Cutting planes from counting electrons and coupling spins: 12 electrons in 8 orbitals of TiCl₅⁻ with its Ti–Cl2, Ti–Cl3, Ti–Cl4, Ti–Cl5 and Ti–Cl6 bonds stretched to 3.45 Å

TiCl₅⁻, trigonal bipyramidal at the metal, with its Ti–Cl2, Ti–Cl3, Ti–Cl4, Ti–Cl5 and Ti–Cl6 bonds stretched from 2.31 to 3.45 Å. We keep 12 electrons in 8 localized RHF/def2-SVP orbitals, and freeze the other 96. Filled in the mean field: 1 = pz(Cl4), 2 = p(Cl6), 3 = py(Cl2) + py(Cl3), 4 = d(Ti), 5 = px(Cl4), 6 = py(Cl4). Empty: 7 = py(Cl2) − py(Cl3) + pz(Cl4) − p(Cl5) + p(Cl6), 8 = dyz(Ti).

H = Σ h_pq E_pq + ½ Σ (pq|rs)(E_pq E_rs − δ_qr E_ps), where E_pq = a_p†a_q + b_p†b_q, and a and b annihilate up and down electrons. Our bounds are for this finite model, defined by these rounded integrals, with h_pq = h_qp, (pq|rs) = (qp|rs) = (rs|pq) and all others zero. Repulsion integrals under 3 were replaced by their mean field. All energies are in millihartree.
h11 = −2957, h22 = −1868, h33 = −1866, h44 = −2590, h55 = −3192, h66 = −3196, h77 = −2027, h88 = −2654, h12 = 91, h14 = 156, h17 = −455, h24 = 32, h25 = 1, h27 = 63, h36 = 4, h38 = 17, h47 = −207, h68 = 24
(11|11) = 364, (11|22) = 115, (11|33) = 140, (11|44) = 179, (11|55) = 382, (11|66) = 383, (11|77) = 174, (11|88) = 186, (22|22) = 364, (22|33) = 140, (22|44) = 179, (22|55) = 100, (22|66) = 100, (22|77) = 174, (22|88) = 181, (33|33) = 284, (33|44) = 189, (33|55) = 112, (33|66) = 113, (33|77) = 206, (33|88) = 176, (44|44) = 548, (44|55) = 148, (44|66) = 148, (44|77) = 216, (44|88) = 558, (55|55) = 525, (55|66) = 467, (55|77) = 159, (55|88) = 153, (66|66) = 525, (66|77) = 159, (66|88) = 153, (77|77) = 195, (77|88) = 211, (88|88) = 635
(12|12) = 8, (13|13) = 26, (14|14) = 7, (15|15) = 22, (16|16) = 22, (17|17) = 55, (23|23) = 26, (24|24) = 7, (27|27) = 55, (34|34) = 25, (37|37) = 97, (47|47) = 56, (48|48) = 15, (56|56) = 29, (57|57) = 4, (67|67) = 4
(11|12) = −19, (11|14) = −26, (11|17) = 95, (11|24) = 3, (11|27) = −21, (11|38) = −3, (11|47) = 7, (11|68) = −5, (22|12) = −19, (22|14) = 3, (22|17) = −21, (22|24) = −26, (22|27) = 95, (22|47) = 7, (33|12) = 22, (33|14) = 17, (33|17) = −42, (33|24) = 17, (33|27) = −42, (33|47) = −19, (44|12) = 9, (44|14) = −19, (44|17) = −14, (44|24) = −19, (44|27) = −14, (44|47) = 136, (44|68) = 8, (55|12) = −25, (55|14) = −30, (55|17) = 115, (55|27) = −19, (55|38) = −3, (55|47) = 3, (55|68) = −9, (66|12) = −25, (66|14) = −30, (66|17) = 115, (66|24) = 3, (66|27) = −20, (66|38) = −3, (66|68) = −11, (77|12) = 5, (77|17) = −10, (77|27) = −10, (77|47) = 7, (88|12) = 8, (88|14) = −24, (88|17) = −10, (88|24) = −22, (88|27) = −11, (88|47) = 143, (88|68) = 9
(12|14) = 4, (12|17) = −14, (12|24) = 4, (12|27) = −14, (13|23) = 25, (13|34) = 25, (13|37) = −49, (14|17) = −15, (14|24) = 3, (14|47) = −11, (15|57) = 9, (16|67) = 9, (17|47) = 3, (17|68) = −3, (23|34) = 25, (23|37) = −49, (24|27) = −15, (24|47) = −11, (27|47) = 3, (34|37) = −47, (47|68) = 3, (48|78) = 6

How far can a lower bound on the energy E of the lowest singlet be raised by linear inequalities that can be derived by hand, with no new matrix conditions? The variational 2-RDM (two-electron reduced density matrix) lower bound, or bootstrap, is a semidefinite program. Its unknowns are the one- and two-body moments (expectation values), and it minimizes ⟨H⟩ under conditions that the true state meets. The moments that it finds, the minimizer, need not be those of any state. They can be taken real, and averaged over spin rotations and the changes of orbitals' signs that leave H unchanged. We start with the sum rules ⟨N⟩ = 12, ⟨E_pq N⟩ = 12⟨E_pq⟩ and ⟨S²⟩ = 0, and with ⟨O†O⟩ ≥ 0 for every O that removes two electrons (the P condition), adds two (Q) or moves one (G). At each step we try several further conditions, and keep the cheapest that gains at least nine tenths as much as the best.

For orbital 1, say, α1 = a1†a1, β1 = b1†b1, α1′ = 1 − α1, n1 = E11, m1 = 2 − n1, q1 = n1 − 1, S1 is its spin, and z1 and s1 project on zero and single occupation. A configuration lists the number of electrons in each orbital. The upper bound comes from a truncated configuration-interaction (CI) trial state, here CISD (up to two electrons moved from 22112211), at −17605.363. Its main configurations, with their weights rounded down, are 22112211 62.2%, 22122201 22.7%, 22102221 4.7%, 21112221 3.6%, 12112221 2.4%, 21122211 1.5%. We build several such states with the help of full CI, which is affordable here, and pick one with a small error. Full CI also guides the search, by showing how much is left to gain. Numbers are computed in floating point unless they are called proved. Proved bounds are rounded outwards. Unproved energies and gains can be off by 1 in their last digit, as we round them so that they add up. Working uses the printed numbers, an expectation value given without working uses the unrounded moments, and a 0 may be a small number rounded.

Step 1. P, Q and G give −17606.572, which leaves a gap of 1.209. We show a few of the moments, rounded, in units of 10⁻⁴. We mostly pick ones that differ a lot from the trial state's, or that a test below depends on.
moment | meaning | trial state | minimizer
z4 | d(Ti) empty | 477 | 813
q7q8 | excess electrons in orbital 7 times excess electrons in dyz(Ti) | 3 | 214
S3·S4 | spin correlation of orbital 3 and d(Ti) | −3811 | −2327
S4·S8 | spin correlation of d(Ti) and dyz(Ti) | 1696 | 1840
S7·S8 | spin correlation of orbital 7 and dyz(Ti) | −3434 | −2111
E74 | an electron from d(Ti) to orbital 7 | −2831 | −3154
E87² | a pair from orbital 7 to dyz(Ti) | 0 | 161
Against the trial state, the minimizer changes the terms of H that move no electrons by +10.73. Among the others, it saves most on moving an electron from d(Ti) to orbital 7 (−7.79), then a pair from d(Ti) to orbital 7 (−3.94).

To find the numbered tests, we scan thousands of simple inequalities at the minimizer, and pick a few that it breaks, favouring short ones with a large estimated gain. For contrast, we sometimes add one that it meets.

(1) An orbital that is empty or doubly occupied acts as a spin ½ (Anderson's pseudospin), which adding a pair flips. W = ¼[(n7 − 1)(n8 − 1) + (E78² + E87²)] is a product of the pseudospins of orbital 7 and dyz(Ti). It is ¼ or −¾ if neither is singly occupied, and otherwise 0. So W ≤ ¼(1 − s8).
⟨¼(1 − s8) − W⟩ = ⟨¼ − ¼ s8 − ¼ q7q8 − ½ E87²⟩ = 2500 − ¼(9774) − ¼(214) − ½(161) = −77.5, which is impossible. The trial state gives 0.6.

(2) The spin of d(Ti) can't pair fully with orbitals 3 and 7 at once. They have spin j ≤ 1, and its product with a spin ½ is at least −(j + 1)/2. So S4·(S3 + S7) ≥ −s4.
⟨s4 + S3·S4 + S4·S7⟩ = 6071 + (−2327) + (−3712) = 32, so it holds. The trial state gives 314.

(3) The spin of dyz(Ti) can couple to d(Ti) only while that holds one electron, and S4·S8 is −¾ in a singlet and ¼ in a triplet. So S4·S8 ≤ ¼ s4.
⟨¼ s4 − S4·S8⟩ = ¼(6071) − 1840 ≈ −322, which is impossible. The trial state gives 34.

A condition's cost is its number of Lagrange multipliers: one for an equation or inequality, and r(r + 1)/2 for each spin block with r rows, which makes 6304 for P, Q and G. Its gain is the rise in the bound when we add it and solve again.
condition | cost | gain
(1) alone | 1 | 0.043
(3) alone | 1 | 0.216
(1) and (3) | 2 | 0.216
(1) for every choice of orbitals | 56 | 0.044
(3) for every choice of orbitals | 56 | 0.234
(2) for every choice of orbitals | 168 | 0.000
We keep (3) alone, and the gap falls to 0.993.

Step 2.
moment | meaning | trial state | minimizer
q7 | excess electrons in orbital 7 | −1197 | −1405
q8 | excess electrons in dyz(Ti) | −3 | −104
S3·S7 | spin correlation of orbital 3 and orbital 7 | 1484 | 1611
S7·S8 | spin correlation of orbital 7 and dyz(Ti) | −3434 | −2320
E74 | an electron from d(Ti) to orbital 7 | −2831 | −3164

(4) X = β1′ + β2′ + α4′ + β4′ − β7 takes integer values, so X(X − 1) ≥ 0.
⟨½X(X − 1)⟩ = ⟨β7 + β1′β2′ + β1′α4′ + β1′β4′ − β1′β7 + β2′α4′ + β2′β4′ − β2′β7 + α4′β4′ − α4′β7 − β4′β7⟩ = 4297 + 0 + 102 + 15 − 193 + 137 + 24 − 245 + 557 − 1170 − 3600 = −76, which is impossible. The trial state gives 3.9.

(5) X = m6 − q8, or 3 less the electrons in py(Cl4) and dyz(Ti), takes integer values, so X² ≥ X.
⟨X⟩ = ⟨m6 − q8⟩ = 165 − (−104) = 269
⟨X²⟩ = ⟨1 + m6 + 2 z6 − s8 − 2 m6q8⟩ = 10000 + 165 + 2(0) − 9893 − 2(6) = 260
⟨½X(X − 1)⟩ = ½(260) − ½(269) = −4.5, which is impossible. The trial state gives 0.5.

(6) The spin of orbital 3 can couple to orbital 7 only while that holds one electron. So S3·S7 ≤ ¼ s7.
⟨¼ s7 − S3·S7⟩ = ¼(6107) − 1611 ≈ −84, which is impossible. The trial state gives 163. Mixing in 84/247 ≈ 34% of the trial state would repair it, so alone it can close at most that much of the gap.

A triangle inequality says that the probabilities of an occupation pattern on three spin orbitals and of its opposite have a nonnegative sum.
condition | cost | gain
(4) alone | 1 | 0.072
(5) alone | 1 | 0.003
(6) alone | 1 | 0.018
(1) alone | 1 | 0.000
(4), (5) and (6) | 3 | 0.080
(5) for every choice of orbitals | 28 | 0.005
(6) for every choice of orbitals | 56 | 0.018
(1) for every choice of orbitals | 56 | 0.000
all triangle inequalities | 1120 | 0.029
The last addition has cut the gain of (1) from 0.043 to 0.000. We keep (4) alone, and the gap falls to 0.921.

Step 3.
moment | meaning | trial state | minimizer
m4q8 | holes in d(Ti) times excess electrons in dyz(Ti) | 1 | −207
q7q8 | excess electrons in orbital 7 times excess electrons in dyz(Ti) | 3 | −222
S3·S4 | spin correlation of orbital 3 and d(Ti) | −3811 | −2777
S7·S8 | spin correlation of orbital 7 and dyz(Ti) | −3434 | −2422
E74 | an electron from d(Ti) to orbital 7 | −2831 | −3175

(7) W = ¼[(n4 − 1)(n8 − 1) − (E48² + E84²)] is a product of the pseudospins of d(Ti) and dyz(Ti). It is ¼ or −¾ if neither is singly occupied, and otherwise 0. So W ≤ ¼(1 − s8).
⟨¼(1 − s8) − W⟩ = ⟨¼ − ¼ q8 − ¼ s8 + ¼ m4q8 + ½ E84²⟩ = 2500 − ¼(−92) − ¼(9902) + ¼(−207) + ½(−67) ≈ −38, which is impossible. The trial state gives 1.5.

(8) X = α7 + α8 + β8 − 1 takes integer values, so X(X − 1) ≥ 0.
⟨½X(X − 1)⟩ = ⟨1 − α7 − α8 − β8 + α7α8 + α7β8 + α8β8⟩ = 10000 − 4311 − 4954 − 4954 + 1269 + 2884 + 3 = −63, which is impossible. The trial state gives 4.6.

condition | cost | gain
(7) alone | 1 | 0.013
(8) alone | 1 | 0.025
(7) and (8) | 2 | 0.029
(7) for every choice of orbitals | 56 | 0.013
(8) for every choice of orbitals | 56 | 0.025
(6) for every choice of orbitals | 56 | 0.008
all triangle inequalities | 1120 | 0.025
We keep (7) and (8), and the gap falls to 0.892.

One more scan finds no promising inequality that differs much from the earlier tests, so we stop.

Erdahl's T1 condition is ⟨O†O + OO†⟩ ≥ 0 for any sum O of products of three annihilators. The three-body terms cancel. T2 is like T1, but for products of a creator followed by two annihilators. T2′ extends T2 by letting each of its two squares add its own single annihilators, on any of the same orbitals, to O.
These three additions cost 4, and close 26% of the gap. Leaving out each addition in turn would lose 0.316, 0.095 and 0.029. For comparison, P, Q and G would leave 0.302 with all of T1 at a cost of 15792, or 0.109 with all of T2′ at a cost of 164856. On top of all of T2′, our inequalities would add next to nothing.

For the conditions that we kept, the Lagrange multipliers write H as a constant plus terms with nonnegative expectation values (a sum-of-squares certificate, too long to print). Rounding them and the trial state, checking in exact arithmetic and rounding the result outwards proves −17606.255 ≤ E ≤ −17605.362.
Evaluating the certificate in the trial state shows where the remaining gap is, rounded so as to add up: 0.012 in P, 0.157 in Q, 0.645 in G, 0.068 in (3), 0.007 in (4) and 0.003 in (7) and (8). Full CI gives −17605.381, so 0.018 of the gap is the trial state's own error.